Temple and Schur bounds for Cr₄ as a triangle with a dangling site

All 4 sites are Cr³⁺ (s = 3/2). H = Σ J Sᵢ·Sⱼ over 4 bonds (model values, cm⁻¹):
J = 20 on 1–2, 1–3, 2–3
J = 18 on 3–4
Bound E(S), the lowest energy of total spin S, and find the ground state's spin.

Bounds are rounded outwards (lower ones down, upper ones up), and the squared elements w and the terms of Schur's sum are rounded up. Errors and differences come from the printed numbers.

With S(…) summing spins, H is H₀ = 20 S₁·S₂ + 20 S(1,2,4)·S₃ plus V = −2 S₃·S₄. If S(1,2) and S(1,2,4) have spins a and b, H₀ has Kambe's levels ε = 10 a(a+1) − 10 b(b+1) + 10 S(S+1) − 112.5. Also −2 S₃·S₄ ≥ −2×(3/2)×(3/2) = −4.5.

By Weyl, a sector's nth level is at least its nth ε − 4.5; ρ is this bound for n = 2. Its first Kambe state has ⟨H⟩ = η ≥ E, where each bond of V adds J × projection factors × the dot product of the groups it joins. V's squared elements w to other states follow from 6j symbols, and only nonzero ones are listed. Temple gives E ≥ η − Σw/(ρ − η) if η < ρ. The Schur complement gives E ≥ L if L < ρ and Σ w/(ε − 4.5 − L) ≤ η − L.

S = 1, 9 multiplets: (a, b) = (1, 5/2) at ε = −160, (0, 3/2) at −130, (2, 5/2) at −120, (1, 3/2) at −110, …
  η = −160 − 2×(3/5)×(−21/4) = −153.7, and ρ = −134.5.
  To (1, 3/2) at −110: w = 2²×27/50 = 2.16
  Temple: E ≥ −153.7 − 2.16/19.2 ≥ −153.8125.
  Schur: L = −153.7551 works, as 2.16/39.2551 ≤ 0.05503 ≤ 0.0551.

S = 2, 11 multiplets: (a, b) = (2, 7/2) at ε = −150, (1, 5/2) at −120, (0, 3/2) at −90, (3, 7/2) at −90, …
  η = −150 − 2×(3/7)×(−27/4) = −2019/14, between −144.21429 and −144.21428, and ρ = −124.5.
  To (2, 5/2) at −80: w = 2²×48/49 < 3.919
  Temple: E ≥ −144.21429 − 3.919/19.71428 ≥ −144.4131.
  Schur: L = −144.2799 works, as 3.919/59.7799 ≤ 0.06556 ≤ 0.06561.

S = 0, 4 multiplets: (a, b) = (0, 3/2) at ε = −150, (1, 3/2) at −130, (2, 3/2) at −90, (3, 3/2) at −30.
  η = −150 − 2×(−15/4) = −142.5, and ρ = −134.5.
  Every w vanishes, so E = η.

Diagonalization certifies −153.745277 ≤ E(1) ≤ −153.745276. Errors from that upper end, relative to η − E ≈ −153.7 + 153.745276 = 0.045276, with Schur and Ritz keeping the lowest Kambe states exactly:
  Weyl: ≥ −164.5 (23754%)
  Temple: ≥ −153.8125 (148%)
  1 to 3 states: ≥ −153.7551 (22%), ≤ −153.7 (100%)
  5 states: ≥ −153.745277 (<0.01%), ≤ −153.745276 (<0.01%)

For other spins Weyl gives E(3) ≥ −124.5 from (3, 9/2), E(4) ≥ −44.5 from (3, 9/2), E(5) ≥ 55.5 from (3, 9/2), and no less for the rest. So S = 1 is lowest, by between −144.2799 + 153.745276 = 9.465376 and −144.21428 + 153.745277 = 9.530997 cm⁻¹.